Temple's inequality for a well between two plateaus

(a) A particle on the line has H = −d²/dx² + V with V = 8 tanh⁴x + 9 tanh x (ħ²/2m = 1). E₀ is its lowest energy. Enclose E₀ from the mean and variance of H in simple states, with a proved bound on the next level.
(b) As in (a), with V = 36 tanh⁴x + 9 tanh x.

Bounds are rounded outwards (lower ones down, upper ones up), ρ is rounded down, and energy variances are rounded up. Gaps and percentages come from the rounded numbers as printed.

(a) Put t = tanh x ∈ (−1, 1), so that t′ = 1 − t² and V = 8t⁴ + 9t, which tends to −1 on the left and 17 on the right.

Let E₁ be the bottom of the rest of the spectrum. The Rosen–Morse potential V₀ = 130t²/9 + 80t/9 has levels eₙ = 130/9 − (10/3 − n)² − (1600/81)/(10/3 − n)² while 10/3 − n > 2√10/3, and a continuum from 50/9. Since
  V − V₀ + 20/3 = 8t⁴ − 130t²/9 + t/9 + 20/3 = 8(t² − 9/10)² + (t + 1)(7/45 − 2t/45) + 7/225 ≥ 0
min–max gives E₁ ≥ 2369/441 − 20/3 = −571/441.

If E₁ ≥ ρ, then (H − E₀)(H − ρ) ≥ 0, so a state of mean energy η < ρ and variance σ² gives Temple's bounds η − σ²/(ρ − η) ≤ E₀ ≤ η. Take ρ = −13/10.

For ψ = φ = e^(−5x/2) (sech x)^(7/2), (H + 11/4)ψ = (8t⁴ − 63t²/4 − 17t/2)φ. Averaging over the normalized φ², (n + 7)⟨tⁿ⁺¹⟩ = n⟨tⁿ⁻¹⟩ − 5⟨tⁿ⟩, so ⟨t⟩ = −5/7, ⟨t²⟩ = 4/7, ⟨t³⟩ = −10/21, ⟨t⁴⟩ = 43/105, ⟨t⁵⟩ = −83/231, ⟨t⁶⟩ = 74/231 and ⟨t⁸⟩ = 113/429. Then
  (ψ, (H + 11/4)ψ) = ⟨8t⁴ − 63t²/4 − 17t/2⟩ = 344/105 − 9 + 85/14 = 73/210
  ‖(H + 11/4)ψ‖² = ⟨64t⁸ − 252t⁶ − 136t⁵ + 3969t⁴/16 + 1071t³/4 + 289t²/4⟩ = 7232/429 − 888/11 + 11288/231 + 8127/80 − 255/2 + 289/7 = 1153/3120
so η = −11/4 + 73/210 = −1009/420 and σ² = 1153/3120 − (73/210)² < 0.249. Thus E₀ ≥ −1009/420 − 0.249/(−13/10 + 1009/420) > −2.629.

So −2.629 ≤ E₀ ≤ −2.402, a gap of 16% of the binding energy (1.42 below the continuum at −1). Numerically (uncertified) E₀ ≈ −2.4225. On the same scale the lower bound misses it by 15%, and the upper by 1.4%. Weinstein's η − σ, which is first order in σ, gives only E₀ ≥ −2.902 for this state.

(b) Put t = tanh x ∈ (−1, 1), so that t′ = 1 − t² and V = 36t⁴ + 9t, which tends to 27 on the left and 45 on the right.

The Rosen–Morse potential V₀ = 99t²/4 + 9t has levels eₙ = 99/4 − (9/2 − n)² − (81/4)/(9/2 − n)² while 9/2 − n > 3√2/2, and a continuum from 63/4. Since
  V − V₀ + 13/3 = 36t⁴ − 99t²/4 + 13/3 = 36(t² − 11/32)² + 61/768 ≥ 0
min–max gives E₁ ≥ 1063/98 − 13/3 = 1915/294.

Take ρ = 13/2.

For ψ = φ = e^(−x) sech⁴x, (H − 3)ψ = (36t⁴ − 20t² + t)φ. Averaging over the normalized φ², (n + 8)⟨tⁿ⁺¹⟩ = n⟨tⁿ⁻¹⟩ − 2⟨tⁿ⟩, so ⟨t⟩ = −1/4, ⟨t²⟩ = 1/6, ⟨t³⟩ = −1/12, ⟨t⁴⟩ = 2/33, ⟨t⁵⟩ = −5/132, ⟨t⁶⟩ = 25/858 and ⟨t⁸⟩ = 7/429. Then
  (ψ, (H − 3)ψ) = ⟨36t⁴ − 20t² + t⟩ = 24/11 − 10/3 − 1/4 = −185/132
  ‖(H − 3)ψ‖² = ⟨1296t⁸ − 1440t⁶ + 72t⁵ + 400t⁴ − 40t³ + t²⟩ = 3024/143 − 6000/143 − 30/11 + 800/33 + 10/3 + 1/6 = 3607/858
so η = 3 − 185/132 = 211/132 and σ² = 3607/858 − (185/132)² < 2.24. Thus E₀ ≥ 211/132 − 2.24/(13/2 − 211/132) > 1.14.

So 1.14 ≤ E₀ ≤ 1.60, a gap of 11% of the zero-point energy (4.16). Numerically (uncertified) E₀ ≈ 1.480. On the same scale the lower bound misses it by 8.2%, and the upper by 2.9%. Weinstein's η − σ, which is first order in σ, gives only E₀ ≥ 0.10 for this state.